A bulk exciton with Rashba coupling in both bands

In effective atomic units, H = ½p² + ½(σ_xp_y − σ_yp_x) − 0.1(τ_xp_y − τ_yp_x) − 1/r describes the relative motion at zero total momentum, with Pauli matrices σ and τ for the two carriers and no exchange. Enclose E, the lowest level with J_z = L_z + (σ_z + τ_z)/2 = 0, even parity under x → −x combined with σ_xτ_x and even parity in z, in the 3D continuum.

Bounds are rounded outwards (lower ones down, upper ones up), and each ε up to which W ≥ 0 is proved is rounded down. Gaps and percentages come from the printed numbers.

The mirror parity makes the two helicities equal, so the couplings add. Without the attraction, H₀ has in this sector the lowest band ½p² − √((0.4p_y)² + (0.4p_x)²). Its minimum is at |p| = 0.4, where the energy is E₀ = −0.4²/2 = −0.08. Below, a label (m, spin) stands for its normalized projection on the mirror sector, so that m = 0 with ↑↓ has the spinor (|↑↓⟩ + |↓↑⟩)/√2.

Absorbing the coupling into a matrix gauge field costs at most (0.36 + 0.36)/2, so the diamagnetic inequality gives E ≥ −0.5 − 0.36 = −0.86. Giving 0.355p² to the attraction puts its lowest level in this sector, n = 1, at −0.5/0.71. Then the band of H₀ − 0.355p² starts at −0.4²/0.58 = −8/29. Together, E ≥ −0.9801. From above, the trial function e^(−λr) with nℓ, m, spin = 1s, 0, ↑↓ has ⟨H⟩ = 0.5λ² − λ, and λ = 1 gives E ≤ −0.5.

To prove E ≥ ε, show that H − ε has no negative eigenvalue. For a share t of the kinetic energy, write H − ε = [t(p² + λ²)/2 − 1/r] + W. The bracket is diagonal in the Sturmians, which are Coulomb functions with the common exponent λ and ⟨1/r⟩ = 1. Its entries are tλn − 1, with n = radial nodes + ℓ + 1, so only the first few are negative. If W ≥ 0, then W ≥ WP(PWP)⁻¹PW for any projector P (Aronszajn), and with P on a few Sturmians that leaves a finite matrix. For one function φ, with w = ⟨s, Wφ⟩ on each Sturmian s, the determinant changes sign, so that one negative eigenvalue is lifted, if ⟨φ, Wφ⟩ + Σw²/(tλn − 1) < 0. Sturmians left out of a table have w = 0.

Take t = 0.64, λ = 1.2 and ε = −0.687. Then the band of H₀ − 0.32p² starts at −0.4²/0.72 = −2/9. That is at least ε + tλ²/2 = −0.2262, so W ≥ 0. For the single Sturmian φ with nℓ, m, spin = 1s, 0, ↑↓,
  Wφ = [0.432/r − 0.033 + ½(σ_xp_y − σ_yp_x) − 0.1(τ_xp_y − τ_yp_x)]φ.
The table has each operator's element between s and φ at λ = 1. By scaling, w is their sum with the weights −0.033/1.2 = −0.0275, 0.5 and −0.1, plus 0.432 for s = φ.
s (nℓ, m, spin) | overlap | σ_xp_y − σ_yp_x | τ_xp_y − τ_yp_x | w | tλn − 1 | w²/(tλn − 1)
1s, 0, ↑↓ | 1 | 0 | 0 | 0.4045 | −0.232 | −0.7053
2s, 0, ↑↓ | −√2/2 | 0 | 0 | 0.01945 | 0.536 | 7.1e-4
2p, 1, ↓↓ | 0 | −1 | −1 | −0.4000 | 0.536 | 0.2985
The last column and ⟨φ, Wφ⟩ = 0.4045 add up to −0.0016 < 0. That lifts the bracket's only negative entry, so E ≥ −0.687.

A mixture φ = Σ c·s does better, at t = 0.66, λ = 1.1 and ε = −0.646. Then the band of H₀ − 0.33p² starts at −0.4²/0.68 = −4/17. That covers ε + tλ²/2 = −0.2467. With ⟨X⟩ for ⟨s, Xφ⟩ at λ = 1.1,
  w = ⟨s, Wφ⟩ = 0.374·n·c + 0.041⟨1⟩ + 0.5⟨σ_xp_y − σ_yp_x⟩ − 0.1⟨τ_xp_y − τ_yp_x⟩.
s (nℓ, m, spin) | c | ⟨1⟩ | ⟨σ_xp_y − σ_yp_x⟩ | ⟨τ_xp_y − τ_yp_x⟩ | w | tλn − 1 | w²/(tλn − 1)
1s, 0, ↑↓ | 20 | 18.18 | −7.000 | −7.000 | 5.425 | −0.274 | −107.4
2s, 0, ↑↓ | 0 | −11.743 | 0 | 0 | −0.4815 | 0.452 | 0.51
2p, 1, ↓↓ | 7 | 12.727 | −21.394 | −21.394 | −2.800 | 0.452 | 17.35
3s, 0, ↑↓ | −1 | −2.7273 | 4.0415 | 4.0415 | 0.3828 | 1.178 | 0.12
3p, 1, ↓↓ | 0 | −6.364 | 0 | 0 | −0.2609 | 1.178 | 0.058
3d, 0, ↑↓ | 1 | 2.727 | −5.715 | −5.715 | −1.052 | 1.178 | 0.9395
4s, 0, ↑↓ | 0 | 1.5746 | 0 | 0 | 0.06456 | 1.904 | 0.0022
4p, 1, ↓↓ | 0 | 0 | 2.084 | 2.084 | 0.8336 | 1.904 | 0.36
4d, 0, ↑↓ | 0 | −1.1134 | 0 | 0 | −0.04565 | 1.904 | 0.0011
4f, 1, ↓↓ | 0 | 0 | −1.8974 | −1.8974 | −0.7590 | 1.904 | 0.30
Here Σ cw = 87.47 and the last column sums to −87.76. Their total is negative, so E ≥ −0.646.

Now P takes all Sturmians with n ≤ N. The upper bound is Rayleigh–Ritz's in the same shells, with its own λ, and both are checked in interval arithmetic.
N | functions | λ | t | lower | upper | gap/binding | seconds, given λ
1 | 1 | 1.2 | 0.64 | −0.687 | −0.50 | 0.33 | 0.007
2 | 3 | 1.1 | 0.668 | −0.6458 | −0.6355 | 0.018 | 0.009
3 | 6 | 1.1 | 0.666 | −0.64297 | −0.64221 | 0.0014 | 0.009
5 | 15 | 1.1 | 0.666 | −0.64280573 | −0.6428038 | 3.4e-6 | 0.01
7 | 28 | 1.1 | 0.66 | −0.6428053712 | −0.6428053673 | 6.9e-9 | 0.009
The binding energy obeys 0.5628053673 ≤ E₀ − E ≤ 0.5628053712, and relative gaps use its lower end. The earlier lower bounds fall short of the best upper one by 39% (diamagnetic inequality), 60% (shared kinetic energy), 7.9% (one-function projection) and 0.57% (mixture).

Perturbation theory from −1/2 adds −0.16 (ℓ = 1) at second order. Its total, −0.6600, is below the best lower bound by 3.1% of the binding energy.

At N = 3 and λ = 1.1, a small t leaves more Sturmians with tλn < 1, and a large t makes W ≥ 0 fail sooner:
t | 1/(tλ) | W ≥ 0 is proved up to ε = | lower
0.07 | 13.0 | −0.1284 | none found
0.2 | 4.55 | −0.2210 | none found
0.4 | 2.27 | −0.3754 | −0.6445
0.666 | 1.37 | −0.6425 | −0.64297
0.83 | 1.10 | −0.9728 | −0.973

The best Ritz function's moments (uncertified), with the first trial's in brackets, are ⟨1/r⟩ ≈ 1.02 (1.00), ⟨r⟩ ≈ 1.45 (1.50), ⟨σ_xp_y − σ_yp_x⟩ ≈ −0.654 (0), ⟨τ_xp_y − τ_yp_x⟩ ≈ −0.654 (0) and ⟨σ·τ⟩ ≈ 1.00 (1.00). The weights of ℓ = 0, 1 and 2 are 0.8122, 0.1815 and 0.0059, with the rest at higher ℓ.

Varying a factor on the coupling:
factor | E₀ | binding at least | at most
0.3 | −0.0072 | 0.50700 | 0.50701
0.7 | −0.0392 | 0.53427 | 0.53428
1 | −0.08 | 0.56280 | 0.56281
1.4 | −0.1568 | 0.60536 | 0.60537

The sector's lowest level of H + g(σ_xp_y − σ_yp_x) is concave in g, and its slope is the mean ⟨σ_xp_y − σ_yp_x⟩. So the chords between lower bounds at ±g and E ≤ −0.6428053673 enclose that mean.
g | lower at g | lower at −g | mean ≥ | ≤
0.1 | −0.7140871975 | −0.5836900273 | −0.72 | −0.59
0.01 | −0.6494106776 | −0.6363212015 | −0.661 | −0.648
0.002 | −0.6441167895 | −0.6414987983 | −0.6558 | −0.6532